13 repelling beads joined by 18 springs

Classical beads a to m move in three dimensions. Each of the springs ab, bc, bg, bl, cd, ci, cj, de, dh, dm, ef, ei, el, fg, fj, fk, gh, gi has the energy r²/2, and each of the 78 pairs of beads adds 1/r, r being their distance. Springs can cross. Enclose the lowest energy E₀.

Bounds are rounded outwards (lower ones down, upper ones up), the best c down, and energies in other dimensions up. Unless stated otherwise, gaps come from the printed bounds.

For any w > 0, 1/r ≥ m(w) − wr²/2 with m = (3/2)w^(1/3), and equality at w = 1/r³. Giving each pair a weight w leaves Σ m(w) plus a quadratic form in the positions, with the matrix Ω = L − L(w), where L is the springs' graph Laplacian and L(w) that of the weights. So Ω ⪰ 0 proves E₀ ≥ Σ m(w).

Equal weights. The degrees are 1, 4, 4, 4, 4, 4, 4, 2, 3, 2, 1, 2, 1, and det(λ − L) = λ(λ⁴ − 11λ³ + 38λ² − 47λ + 17)²(λ⁴ − 14λ³ + 65λ² − 116λ + 65). Its lowest nonzero root, 0.6194, must cover the eigenvalue 13w of L(w), so w = 0.04764 (rounded down) and E₀ ≥ 42.41.

Paths. There are 18, 36, 21, 3 pairs at graph distances D = 1, 2, 3, 4. Try w = c/D³. By Cauchy–Schwarz a pair's r² is at most D times the sum of r² along a shortest path, so it loads each spring there by c/D², shared equally among such paths. The loads, divided by c, are
bc bg cd de ef fg: 1 + 5/4 + 4/9 + 1/16 = 2.7569
ab dm fk: 1 + 3/4 + 6/9 + 2/16 = 2.5417
cj el gh: 1 + 4/4 + 4/9 = 2.4444
bl dh fj: 1 + 4/4 + 2/9 = 2.2222
ci ei gi: 1 + 3/4 + 1/9 = 1.8611
Loads up to 1 keep Ω ⪰ 0, so c ≈ 0.3627. The unrounded c gives m ≈ 1.0697, 0.5349, 0.3566, 0.2674 and E₀ ≥ 46.80. Testing Ω directly allows c = 0.466, for 50.87.

Free weights. E is convex in the Gram matrix of the beads, so its minimum in 12 dimensions is easy to find, and its unrounded distances give the best w, here rounded down.
pairs | D | r | w | m | r in 3D
ab dm fk | 1 | 1.422 | 0.347 | 1.0541 | 1.41–1.44
bc bg cd de ef fg | 1 | 1.540 | 0.273 | 0.9731 | 1.13–1.77
bl dh fj | 1 | 1.342 | 0.413 | 1.1171 | 1.14–1.45
ci ei gi | 1 | 1.218 | 0.552 | 1.2305 | 1.08–1.19
cj el gh | 1 | 1.435 | 0.338 | 1.0449 | 1.40–1.55
ac ag cm ek em gk | 2 | 2.798 | 0.0456 | 0.5359 | 2.53–3.14
al hm jk | 2 | 2.327 | 0.0793 | 0.6444 | 2.14–2.47
bd bf df | 2 | 2.446 | 0.0683 | 0.6131 | 2.27–2.71
be cf dg | 2 | 1.927 | 0.139 | 0.7770 | 1.65–2.19
bh bj dj dl fh fl | 2 | 2.471 | 0.0663 | 0.6071 | 2.06–3.09
bi di fi | 2 | 1.783 | 0.176 | 0.8406 | 1.31–2.24
ce cg eg | 2 | 1.517 | 0.286 | 0.9883 | 1.16–1.91
ch cl eh ej gj gl | 2 | 2.058 | 0.114 | 0.7273 | 1.40–2.50
hi ij il | 2 | 1.977 | 0.129 | 0.7579 | 1.67–2.29
ad af bk bm dk fm | 3 | 3.732 | 0.0192 | 0.4017 | 3.51–4.05
ae ck gm | 3 | 3.312 | 0.0275 | 0.4528 | 3.07–3.57
ah aj hk jm kl lm | 3 | 3.638 | 0.0207 | 0.4119 | 3.09–4.49
ai ik im | 3 | 3.090 | 0.0339 | 0.4855 | 2.58–3.63
hj hl jl | 3 | 2.832 | 0.044 | 0.5296 | 2.35–3.29
ak am km | 4 | 4.877 | 0.00861 | 0.3074 | 4.55–5.25
Ω has the diagonal 0.324, 2.071, 1.506, 2.071, 1.506, 2.071, 1.506, 0.551, 0.327, 0.551, 0.324, 0.551, 0.324, and exact elimination finds only the positive pivots 0.324, 0.756, 0.966, 1.63, 1.12, 1.40, 0.576, 0.007, 0.004, 0.006, 0.001, 0.001. So E₀ ≥ 54.47. Weights of 14 digits (0.02 s) give 54.50, and with the best of 150 descents in 3D,
54.50 ≤ E₀ ≤ 55.61.

Relative to the upper bound, the gap is 24% with equal weights, 16% with paths, 8.5% with the best c and 2.0% with free weights. The relaxed optimum spans 5 dimensions (numerically), with Σx² = 16.6, 16.6, 3.48, 3.48, 1.35 along its principal axes. The trial has Σx² = 22.1, 15.9, 5.22. Of the gap, from unrounded values, 6.4% is the quadratic form Ω, and the tangents lose 93.6%, led by the rows of ce (15.5%), bi (14.1%) and bc (13.8%). The best energies found in 1D (82.72) and in 2D (57.14) obey the same bound.